A one-dimensional cluster A₂B₂ with contact forces

The real line holds two bosons A of mass 4 and two bosons B of mass 3. H = Σpᵢ²/2mᵢ + Σgᵢⱼδ(xᵢ − xⱼ) over six pairs (ħ = 1), where g(AA) = 1, g(AB) = −2 and g(BB) = −2. Is A₂B₂ stable, and where is the bottom E of its spectrum?

Decimal bounds, including those on the margin of stability, are rounded outwards (lower ones down, upper ones up). Percentages come from the printed bounds.

A pair of reduced mass μ has the cusp exp(−κ|x|), with κ = −μg: κ(AA) = −1 × 2 = −2, κ(AB) = 2 × 12/7 = 24/7 and κ(BB) = 2 × 3/2 = 3. So AB is bound at −½ × 24/7 × 2 = −24/7 and B₂ is bound at −½ × 3 × 2 = −3.

Hall–Post: the internal kinetic energy is the sum of the pairs' relative ones with weights (mᵢ + mⱼ)/14, and each weight divides that pair's energy. Dropping the AA repulsion leaves E ≥ −4 × (24/7)/(1/2) − 3/(3/7) = −241/7 ≥ −34.4286.

Barta: E is at least the least Hψ/ψ of any positive ψ. The product ψ of the six cusps cancels every δ, and decays in each gap at the rate a = Σκ of the pairs spanning it. With vᵢ = −∂ᵢ ln ψ/mᵢ, the four orderings up to reflection have
ordering | a | v | Hψ/ψ = −Σ½mv² | probability
AABB | 34/7, 96/7, 69/7 | −17/14, −31/14, 9/7, 23/7 | −289/98 − 961/98 − 243/98 − 1587/98 = −220/7 | 0.2022
ABAB | 34/7, 55/7, 69/7 | −17/14, −1, −1/2, 23/7 | −289/98 − 3/2 − 1/2 − 1587/98 = −148/7 | 0.3529
ABBA | 34/7, 55/7, 34/7 | −17/14, −1, 1, 17/14 | −289/98 − 3/2 − 3/2 − 289/98 = −436/49 | 0.3580
BAAB | 69/7, 55/7, 69/7 | −23/7, 1/2, −1/2, 23/7 | −1587/98 − 1/2 − 1/2 − 1587/98 = −1636/49 | 0.0869
The least value, in BAAB, proves E ≥ −1636/49 ≥ −33.3878. The probabilities go as 1/Πa, halved for ABBA and BAAB with no separate mirror image, and averaging with their unrounded values gives E ≤ −19.9024.

The v need not be a gradient. Squaring ∂ᵢ + mᵢvᵢ proves E ≥ −max Σ½mv² whenever the separation speeds of two neighbours, before and after their exchange, add up to at least −2g: −2 for AA, 4 for AB and 4 for BB. The optimum rounds to this, with v reversed and negated in mirror images.
ordering | v | Σ½mv²
AABB | −0.9, −1.9, 0.86, 2.86 | 22.2188
ABAB | −1.82, −0.98, 0.26, 3.07 | 22.33795
ABBA | −2.19, −1, 1, 2.19 | 22.1844
BAAB | −2.66, 0.5, −0.5, 2.66 | 22.2268
In ABAB, for instance, AB has 0.84 + 3.16 = 4 with BAAB, BA has 1.24 + 2.76 = 4 with AABB and AB has 2.81 + 1.19 = 4 with ABBA. Hence E ≥ −22.33795.

For an upper bound, let the rate in a gap depend freely on the two groups that it separates: a = 6.5 for A–AB₂, 9.2 for B–A₂B, 12.9 for A₂–B₂ and 9.3 for AB–AB.
ordering | probability, rounded to sum to 1 | v | Σ½mv² | contacts Σga
AABB | 0.2591 | −1.625, −1.6, 37/30, 46/15 | 26.79 | 6.5 − 25.8 − 18.4 = −37.7
ABAB | 0.3595 | −1.625, −14/15, 0.025, 46/15 | 20.70 | −13 − 18.6 − 18.4 = −50
ABBA | 0.2544 | −1.625, −14/15, 14/15, 1.625 | 13.18 | −13 − 18.6 − 13 = −44.6
BAAB | 0.1270 | −46/15, −0.025, 0.025, 46/15 | 28.22 | −18.4 + 9.3 − 18.4 = −27.5
The unrounded entries give E ≤ −21.2645, and sums of 3, 8 and 24 such functions, with identical particles told apart and then symmetrized, give −21.4933, −21.5917 and −21.6074 (1.0 s).

Against E ≤ −21.6074, relative gaps are 59% for Hall–Post, 55% for Barta and 3.0% for the unrounded v, whose bound is −22.2550 (90 ms). Dropping the AA repulsion lowers that to −24.976. Uncertified, the optimum's multipliers (and the trial state) give probability 0.346 (0.366) to ABAB, 0.316 (0.281) to AABB and 0.181 (0.222) to ABBA, the trial state's three likeliest orderings, while ⟨δ⟩ is 2.08 (2.65) for AA, 4.61 (4.54) for AB and 4.84 (4.77) for BB.

The same bound on the fragments gives thresholds of at least −13.1412 for A + AB₂, −48/7 for AB + AB, at least −6.4337 for B + A₂B and −3 for A₂ + B₂. So A₂B₂ is stable, by at least 8.4662, or about 39% of |E|.